Closed-form bounds for a benzenoid C₃₄H₂₀ hydrocarbon of eight rings in the Hubbard model

The molecule is C₃₄H₂₀, with the SMILES c1ccc2c(c1)ccc1c2c2ccccc2c2c3ccc4ccccc4c3c3ccccc3c12. Its 34 carbons, numbered in that order, have one π orbital each, and the 41 bonds are 1–2–3–4–5–6, 7–8–…–34, 1–6, 4–10, 5–7, 9–34, 11–16, 17–34, 18–27, 21–26 and 28–33. The Hamiltonian is H = −t Σ hᵢⱼ + U Σ nᵢ↑nᵢ↓, where hᵢⱼ = Σσ (c†ᵢσ cⱼσ + h.c.) hops along a bond. Here t = 1 and U = 12, so energies are in units of t.

We bracket E₀, the lowest energy of this finite lattice model with 34 π electrons, from the bond graph and its spectrum. Working figures are rounded, while bounds come from interval arithmetic.

Bounds are rounded outwards (lower ones down, upper ones up), and working figures to the nearest. Gaps and percentages come from the printed bounds.

The graph is bipartite, with the 17 atoms 1, 3, 5, 8, 10, 12, 14, 16, 18, 20, 22, 24, 26, 28, 30, 32 and 34 on one sublattice and 17 on the other, so by Lieb's theorem the ground state has spin 0. Its adjacency matrix A has no zero eigenvalues, and the eigenvalues are ±x, where y = x² solves y¹⁷ − 41y¹⁶ + 758y¹⁵ − … − 3600 = 0. So x = 2.65466, 2.41568, 2.17277, 2.11512, 1.78856, 1.75647, 1.46092, 1.41421 (twice), 1.23806, 1 (four times), 0.62542, 0.57974 and 0.49409. Dropping the repulsion gives E₀ ≥ −2Σx ≥ −48.260.

Langer and Mattis's bound splits H − 102 by spin, into two copies of Tσ + 3Σsᵢ(nᵢσ − ½), where Tσ is one spin's hopping and sᵢ = 2nᵢ,−σ − 1 = ±1 is conserved. With s the diagonal matrix of those signs, each is at least −½tr√(A² + 9 − 3(As + sA)). Changing sign on one sublattice reverses only the last term, so by concavity it can be dropped:
E₀ ≥ 102 − tr√(A² + 9) ≈ 102 − 2(4.0059 + 3.8517 + 3.7042 + 3.6707 + 3.4927 + 3.4764 + 3.3368 + 2×3.3166 + 3.2454 + 4×3.1623 + 3.0645 + 3.0555 + 3.0404) = −12.4532, and the certified bound is E₀ ≥ −12.454.

Counting closed walks avoids the eigenvalues. From tr A² = 82, Jensen's inequality gives E₀ ≥ 102 − 34√(41/17 + 9) ≥ −12.857. The graph has 41 bonds, 62 two-bond paths, 98 three-bond paths, 14 three-armed stars and eight 6-cycles, so tr A⁴ = 2×41 + 4×62 = 330 and tr A⁶ = 2×41 + 12×62 + 6×98 + 12×14 + 12×8 = 1678. The Gauss rule with these moments of y = x² has nodes at the roots of 562y² − 3749y + 3587, 1.1577 and 5.5131, with weights 24.2103 and 9.7897. It can only overestimate √(y + 9), whose fourth derivative is negative, so E₀ ≥ −12.456, which recovers 99.5% of the 0.403 that Jensen lost.

For upper bounds, let the two spins fill the negative levels of −A with opposite staggered potentials ±Δ. At Δ = 5.8, with ω = √(x² + Δ²), each eigenvalue ±x contributes −x²/ω to the hopping energy and Δ/ω to the total staggered moment.

x | eigenvalues | ω | x²/ω | Δ/ω
2.65466 | 2 | 6.37865 | 1.10481 | 0.90928
2.41568 | 2 | 6.28295 | 0.92879 | 0.92313
2.17277 | 2 | 6.19362 | 0.76222 | 0.93645
2.11512 | 2 | 6.17363 | 0.72465 | 0.93948
1.78856 | 2 | 6.06951 | 0.52705 | 0.95560
1.75647 | 2 | 6.06013 | 0.50910 | 0.95708
1.46092 | 2 | 5.98116 | 0.35684 | 0.96971
1.41421 | 4 | 5.96992 | 0.33501 | 0.97154
1.23806 | 2 | 5.93067 | 0.25845 | 0.97797
1.00000 | 8 | 5.88558 | 0.16991 | 0.98546
0.62542 | 2 | 5.83362 | 0.06705 | 0.99424
0.57974 | 2 | 5.82890 | 0.05766 | 0.99504
0.49409 | 2 | 5.82101 | 0.04194 | 0.99639

The hopping energy is −13.37644, and the moment per atom is m = 0.967017. Each atom's double occupancy is (1 − mᵢ²)/4, and uneven moments only lower the total, so this spin-density wave's repulsion is at most 102(1 − m²) ≈ 6.61757, and E₀ ≤ −6.758. A self-consistent unrestricted determinant reaches −6.762.

A product of singlets puts the six-electron ground state on the hexagons {1, 2, 3, 4, 5, 6}, {9, 10, 11, 16, 17, 34}, {18, 19, 20, 21, 26, 27} and {28, 29, 30, 31, 32, 33} (at most −1.3998 each) and the two-electron one on 7–8, 12–13, 14–15, 22–23 and 24–25 (6 − √40 = −0.32456 each). The other 12 bonds average to zero, so E₀ ≤ −7.221.

With the product of singlets, −12.454 ≤ E₀ ≤ −7.221, a gap of 72% of that state's binding energy from separate atoms. Redoing the closed-form constructions at other U, with Δ retuned (to 0, the free determinant, for U ≤ 2), gives:

U | E₀ ≥ | ≤ spin-density wave | ≤ product of singlets | gap to the best of these
0.5 | −44.245 | −44.009 | −37.928 | 0.54%
1 | −40.683 | −39.759 | −34.212 | 2.3%
2 | −34.751 | −31.259 | −27.817 | 11%
4 | −26.374 | −18.791 | −18.816 | 40%
8 | −17.159 | −10.005 | −10.553 | 63%
16 | −9.690 | −5.092 | −5.472 | 77%